Handy–Bessis bounds for the potential 0.5/r + 0.25r⁴ + 2r⁶ (two dimensions, ℓ = 3)

A particle in two dimensions has H = p² + V(r), with V = 0.5/r + 0.25r⁴ + 2r⁶ and ħ = 2m = 1. Its angular momentum is ℓ = 3. Bound the lowest level of this sector, E₀.

Bounds, including derived ones, are rounded outwards (lower ones down, upper ones up). Widths and widening factors come from the printed numbers.

The reduced radial function u obeys −u″ + Uu = Eu, with U = 8.75r⁻² + 0.5r⁻¹ + 0.25r⁴ + 2r⁶, and vanishes at the origin like r^(7/2). The lowest state has no node, so μₜ = ∫rᵗ Gu dr, with G = r^(7/2), are the moments of a positive measure. For a test function Gh, (H − E)Gh = GR with
  R = −h″ − 7r⁻¹h′ + (2r⁶ + 0.25r⁴ + 0.5r⁻¹ − E)h.
At E = E₀, ∫GRu dr = 0. Taking h = rᵗ gives
  2μₜ₊₆ + 0.25μₜ₊₄ − Eμₜ + 0.5μₜ₋₁ − t(t + 6)μₜ₋₂ = 0
With μ₀ = 1, in terms of E, μ₁, μ₋₁, μ₂, μ₃, μ₄ and μ₅,
  μ₆ = 0.5E − 0.25μ₋₁ − 0.125μ₄
  μ₇ = −0.25 + 0.5Eμ₁ + 3.5μ₋₁ − 0.125μ₅
  μ₈ = (512 − 4E − 16μ₁ + 2μ₋₁ + 32Eμ₂ + μ₄)/64
  μ₉ = (2 + 864μ₁ − 4Eμ₁ − 28μ₋₁ − 16μ₂ + 32Eμ₃ + μ₅)/64

Their Hankel matrix must be positive, also when weighted by r⁻¹. For instance,
  μ₄μ₆ − μ₅² = 0.5Eμ₄ − 0.125μ₄² − 0.25μ₄μ₋₁ − μ₅² ≥ 0
  μ₅μ₇ − μ₆² = (−16E² + 8Eμ₄ − 16μ₅ + 16Eμ₋₁ + 32Eμ₁μ₅ − μ₄² − 4μ₄μ₋₁ − 8μ₅² + 224μ₅μ₋₁ − 4μ₋₁²)/64 ≥ 0
Where that fails, some h has R > 0, which the integral above forbids at E₀. At E = 15,
  h = r² − 3.5r + 3.15
  h′ = 2r − 3.5
  h″ = 2
  R = 2r⁸ − 7r⁷ + 6.55r⁶ − 0.875r⁵ + 0.7875r⁴ − 15r² + 53r − 65 + 26.075r⁻¹
R is positive for r > 0, with minimum 0.48 at r ≈ 0.942. As h > 0 too, the local energy E + R/h exceeds E, and E₀ > 15 (Barta).
At E = 24,
  h = r⁴ − 4.8r³ + 7r² − 1.7r − 2.084
  h′ = 4r³ − 14.4r² + 14r − 1.7
  h″ = 12r² − 28.8r + 14
  R = 2r¹⁰ − 9.6r⁹ + 14.25r⁸ − 4.6r⁷ − 2.418r⁶ − 0.425r⁵ − 24.521r⁴ + 115.7r³ − 210.4r² + 173.9r − 62.834 + 10.858r⁻¹
R is positive for r > 0, with minimum 0.046 at r ≈ 1.34. Here h changes sign at r ≈ 1.56. Kept only where h < 0, so that hR < 0, the test function is a trial state of energy below E, so E₀ < 24.
The table has the best bounds found as more moments are used, each with an exactly checked h. Diagonalization guides the search for E. The interval's width is relative to the first excitation energy in this sector, E₁ − E₀ ≈ 18.8.

moments up to | matrix size | E₀ | width | seconds
r⁶ | 4 | ≥ 0.9 | — | 0.02
r⁸ | 5 | ≥ 16.7 | — | 0.03
r¹⁰ | 6 | [18.0, 23.0] | 0.27 | 0.04
r¹² | 7 | [19.67, 20.6] | 0.049 | 0.05
r¹⁴ | 8 | [19.87, 20.04] | 0.0090 | 0.05
r¹⁶ | 9 | [19.968, 20.004] | 0.0019 | 0.07
r²⁰ | 11 | [19.97819, 19.9798] | 8.6×10⁻⁵ | 0.1
r²⁴ | 13 | [19.978487, 19.97856] | 3.9×10⁻⁶ | 0.2
r²⁸ | 15 | [19.9784995, 19.9785024] | 1.5×10⁻⁷ | 0.2

With moments up to r¹²: leaving out the matrix weighted by r⁻¹ widens the interval to [11.2, 28.0], by a factor of 18. Any positive factor may multiply both the measure and the test function, which changes the recursion. With moments up to r¹², and factors scaled to the diagonalized state's size:

factor | E₀ | width
exp(−1.6r) | [19.63, 20.6] | 0.052
exp(−4r) | [19.4, 20.6] | 0.064
exp(−10r) | [18.9, 24.3] | 0.29
exp(−0.7r²) | [19.79, 20.14] | 0.019
exp(−2r²) | [19.929, 20.15] | 0.012
exp(−5r²) | [−11.6, 24.8] | 1.9

With the factor exp(−2r²),
  R = −h″ + (8r − 7r⁻¹)h′ + (2r⁶ + 0.25r⁴ − 16r² + 32 + 0.5r⁻¹ − E)h
  2μₜ₊₆ + 0.25μₜ₊₄ − 16μₜ₊₂ + [8(t + 4) − E]μₜ + 0.5μₜ₋₁ − t(t + 6)μₜ₋₂ = 0
At E = 19.9,
  h = r⁶ − 5.8r⁵ + 13r⁴ − 15.1r³ + 10.16r² − 3.4r + 0.9
  h′ = 6r⁵ − 29r⁴ + 52r³ − 45.3r² + 20.32r − 3.4
  h″ = 30r⁴ − 116r³ + 156r² − 90.6r + 20.32
  R = 2r¹² − 11.6r¹¹ + 26.25r¹⁰ − 31.65r⁹ + 7.57r⁸ + 82.225r⁷ − 143.56r⁶ − 60.93r⁵ + 336.065r⁴ − 165.21r³ − 256.454r² + 344.44r − 153.37 + 24.25r⁻¹
R is positive for r > 0, with minimum 0.0038 at r ≈ 1.29. Also h > 0, so E₀ > 19.9.
At E = 20.2,
  h = r⁴ − 2.7r³ + 2.36r² − 1.3r − 0.2
  h′ = 4r³ − 8.1r² + 4.72r − 1.3
  h″ = 12r² − 16.2r + 4.72
  R = 2r¹⁰ − 5.4r⁹ + 4.97r⁸ − 3.275r⁷ − 15.81r⁶ + 42.875r⁵ + 5.99r⁴ − 75.36r³ + 27.458r² + 48.34r − 40.77 + 9r⁻¹
R is positive for r > 0, with minimum 0.013 at r ≈ 1.43. Here h changes sign at r ≈ 1.83, so E₀ < 20.2.

moments up to | E₀ with this factor | width | seconds
r⁶ | ≥ 15.6 | — | 0.02
r⁸ | [18.5, 23.6] | 0.27 | 0.03
r¹⁰ | [19.1, 20.16] | 0.056 | 0.04
r¹² | [19.929, 20.15] | 0.012 | 0.04
r¹⁴ | [19.959, 20.000] | 0.0022 | 0.05
r¹⁶ | [19.972, 19.9802] | 4.4×10⁻⁴ | 0.07
r²⁰ | [19.97832, 19.97860] | 1.5×10⁻⁵ | 0.1
r²⁴ | [19.9784986, 19.978509] | 5.5×10⁻⁷ | 0.2
r²⁸ | [19.9785002, 19.9785006] | 2.1×10⁻⁸ | 0.3

Let E* be the lowest level for ℓ = 4. With test functions r^(9/2) exp(−2r²) h,
  R = −h″ + (8r − 9r⁻¹)h′ + (2r⁶ + 0.25r⁴ − 16r² + 40 + 0.5r⁻¹ − E)h
  2μₜ₊₆ + 0.25μₜ₊₄ − 16μₜ₊₂ + [8(t + 5) − E]μₜ + 0.5μₜ₋₁ − t(t + 8)μₜ₋₂ = 0
  μ₆ = −20 + 0.5E − 0.25μ₋₁ + 8μ₂ − 0.125μ₄
  μ₇ = −0.25 − 24μ₁ + 0.5Eμ₁ + 4.5μ₋₁ + 8μ₃ − 0.125μ₅
  μ₈ = (800 − 4E − 16μ₁ + 2μ₋₁ − 1856μ₂ + 32Eμ₂ + 513μ₄)/64
At E = 26,
  h = r⁴ − 6r³ + 11.6r² − 8r + 3.2
  h′ = 4r³ − 18r² + 23.2r − 8
  h″ = 12r² − 36r + 23.2
  R = 2r¹⁰ − 12r⁹ + 23.45r⁸ − 17.5r⁷ − 6.7r⁶ + 94r⁵ − 138.8r⁴ − 99.5r³ + 245.8r² + 27.8r − 191.2 + 73.6r⁻¹
R is positive for r > 0, with minimum 0.13 at r ≈ 1.23. Also h > 0, so E* > 26.
At E = 27.5,
  h = r⁴ − 2r³ + r² − 0.9r − 0.6
  h′ = 4r³ − 6r² + 2r − 0.9
  h″ = 12r² − 12r + 2
  R = 2r¹⁰ − 4r⁹ + 2.25r⁸ − 2.3r⁷ − 16.95r⁶ + 31.775r⁵ + 28.35r⁴ − 58.1r³ − 10.9r² + 48.05r − 27.95 + 7.8r⁻¹
R is positive for r > 0, with minimum 0.019 at r ≈ 0.982. Here h changes sign at r ≈ 1.82, so E* < 27.5.
Moments up to r²⁸ put E* in [26.9953103, 26.9953107], and E* − E₀ in [7.0168097, 7.0168105].